The second electron miniband of a GaAs/AlGaAs superlattice with five layers in 28.5 nm

At zero in-plane momentum, an electron's envelope u(z) has H = −(d/dz) p (d/dz) + V, with p = (38.1/m) meV nm² for a relative mass m. These model layers repeat without end:

layer | material | d (nm) | V (meV) | m
1 | Al0.2Ga0.8As | 3.5 | 165 | 0.084
2 | GaAs | 8 | 0 | 0.067
3 | Al0.1Ga0.9As | 4 | 85 | 0.075
4 | Al0.2Ga0.8As | 3 | 165 | 0.084
5 | GaAs | 10 | 0 | 0.067

Enclose miniband 2 for all Bloch vectors, in meV.

All bounds are rounded outwards (lower ones down, upper ones up). Widths, gaps and percentages come from the printed bounds.

A free (Neumann) cut lets u jump, so it can only lower the levels. A hard (Dirichlet) one forces u = 0, and can only raise them. Neither leaves any dependence on the Bloch vector. Cutting all five interfaces leaves boxes with levels V + p(jπ/d)², from j = 0 if free and j = 1 if hard. Here p ≈ 453.6, 568.7, 508, 453.6, 568.7 and pπ²/d² ≈ 365, 87.7, 313, 497, 56.1. Rounded outwards, the free levels start 0, 0, 56 and the hard ones 57, 88, 225.

Cutting through the middles of layers 1 and 4 leaves two wells.

between layers | lowest free levels ≥ | lowest hard levels ≤
1 and 4 | 30.4, 105.5 | 36.4, 133.0
4 and 1 | 23.1, 91.2 | 32.7, 131.1

Sorted, these put miniband 2 in [30.4, 36.4] and miniband 3 above 91.2, which proves a gap between them.

Each level is certified by a count. A layer's solution with end values u and w gives ⟨H − E⟩ = a(u² + w²) − 2buw, where q = √(|E − V|/p), a = pq cot qd and b = pq/sin qd (hyperbolic if E < V). Adding these forms gives an exact Schur complement, a cyclic matrix in which neighbouring interfaces couple by −b (the last by +b if u is antiperiodic). So the levels below E number Σ ⌊qd/π⌋, over layers with E > V, plus that matrix's negative pivots (Wittrick–Williams).

By Floquet theory the bottom of miniband 2 is the second antiperiodic level. At E = 33.4, with p and q unrounded in the later columns:

layer | E − V | q | qd | a | b
1 | −131.6 | 0.5386 | 1.885 | 255.84 | 75.92
2 | 33.4 | 0.2424 | 1.939 | −53.14 | 147.71
3 | −51.6 | 0.3187 | 1.275 | 189.34 | 98.16
4 | −131.6 | 0.5386 | 1.616 | 264.40 | 101.08
5 | 33.4 | 0.2424 | 2.424 | −157.75 | 209.47

From the interface before layer 1, the diagonal is 98.09, 202.70, 136.20, 453.74, 106.65 and the corner entry 209.47. These rounded entries have pivots 98.1, 144, −15.4, 1080, 24.5, of the same signs as the exact ones, so the count is 0 + 1 = 1 and the bottom is above 33.4.

The top of miniband 2 is the second periodic level. At E = 34.9:

layer | E − V | q | qd | a | b
1 | −130.1 | 0.5356 | 1.874 | 254.63 | 76.34
2 | 34.9 | 0.2477 | 1.982 | −61.41 | 153.68
3 | −50.1 | 0.3140 | 1.256 | 187.69 | 98.87
4 | −130.1 | 0.5356 | 1.607 | 263.28 | 101.52
5 | 34.9 | 0.2477 | 2.477 | −179.94 | 228.52

From the interface before layer 1, the diagonal is 74.69, 193.22, 126.28, 450.97, 83.34 and the corner entry −228.52. These rounded entries have pivots 74.7, 115, −78.7, 575, −2.3, of the same signs as the exact ones, so the count is 0 + 2 = 2 and the top is below 34.9.

Bisecting on the same count gives the levels for each choice of cut:

cut at | bottom ≥ | top ≤ | excess over the last row's width | time
every interface | 0 | 88 | 6186% | –
every barrier | 30.4 | 36.4 | 329% | 0.4 s
middle of layer 1 only | 30.78 | 36.18 | 286% | 0.1 s on average
middle of layer 2 only | 30.3 | 96.5 | 4629% | –
middle of layer 3 only | 29.71 | 39.63 | 609% | –
middle of layer 4 only | 33.49 | 34.99 | 7.1% | –
middle of layer 5 only | 27.5 | 97.9 | 4929% | –
no cut | 33.49 | 34.89 | – | 66 ms

The free cut in layer 1 loses about 2.7 at the bottom. Adding γu² just after it and subtracting γu² just before it changes nothing in the uncut crystal, but makes the bound 32.89 at γ = 170, 33.49 at γ = 330 and 31.47 at γ = 660 meV nm. These γ are chosen from the uncut crystal's edge state, as about half, once and twice its p(du/dz)/u ≈ 331 there.

With no cut, the bottom is also at most 33.50 and the top at least 34.88, so the width lies in [1.38, 1.40]. Miniband 1 ends in [27.18, 27.19], so the gap below lies in [6.30, 6.32]. Miniband 3 starts in [97.88, 97.89], so the gap above lies in [62.99, 63.01].